An angle-dependent inverse-square term in two dimensions

(a) In polar coordinates in two dimensions, let K = −∇² + 16r² + V(θ)/r² with V = 1 + (1/2) cos θ + (1/20) cos 2θ (ħ²/2m = 1). Decide whether K is bounded below, and if so enclose its lowest energy E₀.
(b) As in (a), with V = 1 + (1/2) cos θ + (1/10) cos 2θ.
(c) As in (a), with V = 1 + (1/2) cos θ + (1/5) cos 2θ.

Bounds are rounded outwards (lower ones down, upper ones up). Gaps and percentages come from the rounded numbers as printed.

(a) Let Λ be the lowest level of the angular operator H = −d²/dθ² + V. The radial problem has Λ/r², so by Hardy's inequality K is bounded below if Λ > 0, and not if Λ < 0. The ground state of H has no node, so work among states even in θ. With c = cos θ ∈ [−1, 1], V = c²/10 + c/2 + 19/20.

For real W(θ), integrating ‖ψ′ + Wψ‖² by parts gives H = A†A + U, with A = d/dθ + W and U = V + W′ − W². As A†A ≥ 0, Λ ≥ inf U, and a number lies under U if the difference can be written with no negative term. With W = (bc + a) sin θ, U = b²c⁴ + 2abc³ + (a² − b² + 2b + 1/10)c² + (−2ab + a + 1/2)c − a² − b + 19/20, and inf U is largest near a = −0.424 and b = −0.102. For W = (−c/10 − 21/50) sin θ,
  W′ = −c²/5 − 21c/50 + 1/10 and W² = −c⁴/100 − 21c³/250 − 104c²/625 + 21c/250 + 441/2500
  U = c⁴/100 + 21c³/250 + 83c²/1250 − c/250 + 546/625
  U − 87/100 = (c + 1)[(361/90000)(c − 18/19)² + c²(c/100 + 6299/90000)] ≥ 0
so Λ ≥ 87/100 = 0.87.

Take ψ = 1 − 5c/12, so that ψ′ = (5/12) sin θ. Averaging over the normalized measure, ⟨cⁿ⁺²⟩/⟨cⁿ⟩ = (n + 1)/(n + 2) and odd moments vanish, so ⟨c²⟩ = 1/2 and ⟨c⁴⟩ = 3/8. Then
  norm = ⟨25c²/144 − 5c/6 + 1⟩ = 25/288 + 1 = 313/288
  kinetic = ⟨−25c²/144 + 25/144⟩ = −25/288 + 25/144 = 25/288
  potential = ⟨5c⁴/288 + c³/288 − 437c²/2880 − 7c/24 + 19/20⟩ = 5/768 − 437/5760 + 19/20 = 2029/2304
and Λ ≤ (25/288 + 2029/2304)/(313/288) = 2229/2504 < 0.891.

So K is bounded below. Its Friedrichs extension has E₀ = 8(1 + √Λ), which increases with Λ: E₀ ≥ 8(1 + √(87/100)) = 8 + 4√87/5 > 15.461 and E₀ ≤ 8(1 + √(2229/2504)) < 15.548.

So 15.461 ≤ E₀ ≤ 15.548, a gap of 0.56% of E₀ itself. Numerically (uncertified) E₀ ≈ 15.5449. On the same scale the lower bound misses it by 0.54%, and the upper by 0.020%.

(b) With c = cos θ ∈ [−1, 1], V = c²/5 + c/2 + 9/10.

With W = (bc + a) sin θ, U = b²c⁴ + 2abc³ + (a² − b² + 2b + 1/5)c² + (−2ab + a + 1/2)c − a² − b + 9/10, and inf U is largest near a = −0.406 and b = −0.135. For W = (−2c/15 − 2/5) sin θ,
  W′ = −4c²/15 − 2c/5 + 2/15 and W² = −4c⁴/225 − 8c³/75 − 32c²/225 + 8c/75 + 4/25
  U = 4c⁴/225 + 8c³/75 + 17c²/225 − c/150 + 131/150
  U − 13/15 = (c + 1)[(1/150)(c − 1)² + c²(4c/225 + 37/450)] ≥ 0
so Λ ≥ 13/15 > 0.8666.

Take ψ = 1 − 2c/5, so that ψ′ = (2/5) sin θ. Averaging over the normalized measure, ⟨cⁿ⁺²⟩/⟨cⁿ⟩ = (n + 1)/(n + 2) and odd moments vanish, so ⟨c²⟩ = 1/2 and ⟨c⁴⟩ = 3/8. Then
  norm = ⟨4c²/25 − 4c/5 + 1⟩ = 2/25 + 1 = 27/25
  kinetic = ⟨−4c²/25 + 4/25⟩ = −2/25 + 4/25 = 2/25
  potential = ⟨4c⁴/125 − 2c³/25 − 7c²/125 − 11c/50 + 9/10⟩ = 3/250 − 7/250 + 9/10 = 221/250
and Λ ≤ (2/25 + 221/250)/(27/25) = 241/270 < 0.8926.

So K is bounded below. Its Friedrichs extension has E₀ = 8(1 + √Λ), which increases with Λ: E₀ ≥ 8(1 + √(13/15)) = 8 + 8√195/15 > 15.4475 and E₀ ≤ 8(1 + √(241/270)) = 8 + 4√7230/45 < 15.5582.

So 15.4475 ≤ E₀ ≤ 15.5582, a gap of 0.71% of E₀ itself. Numerically (uncertified) E₀ ≈ 15.55575. On the same scale the lower bound misses it by 0.70%, and the upper by 0.016%.

(c) With c = cos θ ∈ [−1, 1], V = 2c²/5 + c/2 + 4/5.

With W = (bc + a) sin θ, U = b²c⁴ + 2abc³ + (a² − b² + 2b + 2/5)c² + (−2ab + a + 1/2)c − a² − b + 4/5, and inf U is largest near a = −0.372 and b = −0.206. For W = (−3c/16 − 7/20) sin θ,
  W′ = −3c²/8 − 7c/20 + 3/16 and W² = −9c⁴/256 − 21c³/160 − 559c²/6400 + 21c/160 + 49/400
  U = 9c⁴/256 + 21c³/160 + 719c²/6400 + 3c/160 + 173/200
  U − 69/80 = (c + 1)[(169/6400)(c + 4/13)² + c²(9c/256 + 223/3200)] ≥ 0
so Λ ≥ 69/80 > 0.862.

Take ψ = 1 − 2c/5, so that ψ′ = (2/5) sin θ. Averaging over the normalized measure, ⟨cⁿ⁺²⟩/⟨cⁿ⟩ = (n + 1)/(n + 2) and odd moments vanish, so ⟨c²⟩ = 1/2 and ⟨c⁴⟩ = 3/8. Then
  norm = ⟨4c²/25 − 4c/5 + 1⟩ = 2/25 + 1 = 27/25
  kinetic = ⟨−4c²/25 + 4/25⟩ = −2/25 + 4/25 = 2/25
  potential = ⟨8c⁴/125 − 6c³/25 + 16c²/125 − 7c/50 + 4/5⟩ = 3/125 + 8/125 + 4/5 = 111/125
and Λ ≤ (2/25 + 111/125)/(27/25) = 121/135 < 0.897.

So K is bounded below. Its Friedrichs extension has E₀ = 8(1 + √Λ), which increases with Λ: E₀ ≥ 8(1 + √(69/80)) = 8 + 2√345/5 > 15.429 and E₀ ≤ 8(1 + √(121/135)) = 8 + 88√15/45 < 15.574.

So 15.429 ≤ E₀ ≤ 15.574, a gap of 0.93% of E₀ itself. Numerically (uncertified) E₀ ≈ 15.5684. On the same scale the lower bound misses it by 0.90%, and the upper by 0.036%.